Ground state of a quantum graph with two independent loops and four Dirichlet ends

The wires are AB, AC, BC, CE, CO, DO, EO of length 1; BD, DE, AO of length 2. On each, the Hamiltonian is −d²/dx². At an end marked O, ψ = 0. At the vertices A to E, ψ is continuous and its outgoing slopes add up to zero. Bound the lowest level λ₁.

Bounds are rounded outwards (lower ones down, upper ones up), and the tabulated energies are rounded up. Gaps come from the printed bounds.

The total length is 13, and every point has two routes to O that share no wire, so rearrangement onto an interval gives λ₁ ≥ π²/169 ≥ 0.0584.

The torsion function w solves −w″ = 1. Its vertex values, named after the vertices, obey Σ(own − neighbour's)/ℓ = Σℓ/2, summed over a vertex's wires, of lengths ℓ:

5A − 2B − 2C = 4
−2A + 5B − 2C − D = 4
−A − B + 4C − E = 2
−B + 4D − E = 5
−2C − D + 5E = 4

So (A, B, C, D, E) = (1450, 1615, 1222, 1155, 1035)/394.

wire | ℓ | w, with x from the first end | maximum | ∫w | ∫w²
AB | 1 | 725/197 + 181x/197 − x²/2 | 4.102 at x = 181/197 | 3.9729 | 15.80
AC | 1 | 725/197 − 31x/394 − x²/2 | 3.680 at A | 3.4742 | 12.10
BC | 1 | 1615/394 − 98x/197 − x²/2 | 4.099 at B | 3.6836 | 13.65
BD | 2 | 1615/394 + 82x/197 − x²/2 | 4.1856 at x = 82/197 | 7.6971 | 29.89
CE | 1 | 611/197 + 5x/197 − x²/2 | 3.102 at x = 5/197 | 2.9475 | 8.71
DE | 2 | 1155/394 + 167x/197 − x²/2 | 3.291 at x = 167/197 | 6.2250 | 19.44
AO | 2 | 725/197 − 331x/394 − x²/2 | 3.680 at A | 4.3469 | 11.75
CO | 1 | 611/197 − 1025x/394 − x²/2 | 3.102 at C | 1.6341 | 3.47
DO | 1 | 1155/394 − 479x/197 − x²/2 | 2.931 at D | 1.5491 | 3.12
EO | 1 | 1035/394 − 419x/197 − x²/2 | 2.627 at E | 1.3968 | 2.53

For a positive function, the least value of −w″/w is a lower bound (Barta), so λ₁ ≥ 1/max w ≥ 0.2389. As a trial state, w gives λ₁ ≤ ∫w/∫w² ≈ 36.927/120.46, at most 0.3066.

A bound on λ₂ comes from the trace of the Green function. Between vertices it is the inverse R of the conductance matrix, and 394R has the lower triangle

A: 280
B: 176 302
C: 130 138 187
D: 60 94 56 238
E: 64 74 86 70 206

Setting ψ = 0 at all vertices lowers no level, and reduces Σ1/λₙ by T = Σℓ(Rᵤᵤ + Rᵤᵥ + Rᵥᵥ)/3 = (758 + 597 + 627 + 1268 + 479 + 1028 + 560 + 187 + 238 + 206)/1182 = 2974/591. It leaves the lowest levels π²/4 and π²/4. So 1/λ₁ ≤ T + 4/π², or λ₁ ≥ 0.1839, and 1/λ₂ ≤ T + 8/π² − 1/0.3066, or λ₂ ≥ 0.387.

With more digits, the energy of w is 36.9272/120.458 ≈ 0.30656, and its variance is 13/120.458 − 0.30656² ≈ 0.01394. Temple's bound is 0.30656 − 0.01394/(0.387 − 0.30656), so λ₁ ≥ 0.1332, no better than Barta's 0.2389. Each further step solves −v″ = w and replaces w by v. The table gives its energy and variance, and Temple's bound both with λ₂ ≥ 0.387 and with λ₂ ≥ 0.89, which an exact count of levels proves.

step | upper | variance | lower, with 0.387 | with 0.89 | smaller gap/upper | time so far
1 | 0.30656 | 0.01394 | 0.1332 | 0.2826 | 7.8% | <1 ms
2 | 0.303411 | 0.000124 | 0.30192 | 0.30319 | 0.073% | 2 ms
3 | 0.3033072 | 5.9×10⁻⁶ | 0.303236 | 0.303297 | 0.0034% | 3 ms
4 | 0.30330083 | 4.12×10⁻⁷ | 0.30329590 | 0.30330012 | 0.00023% | 5 ms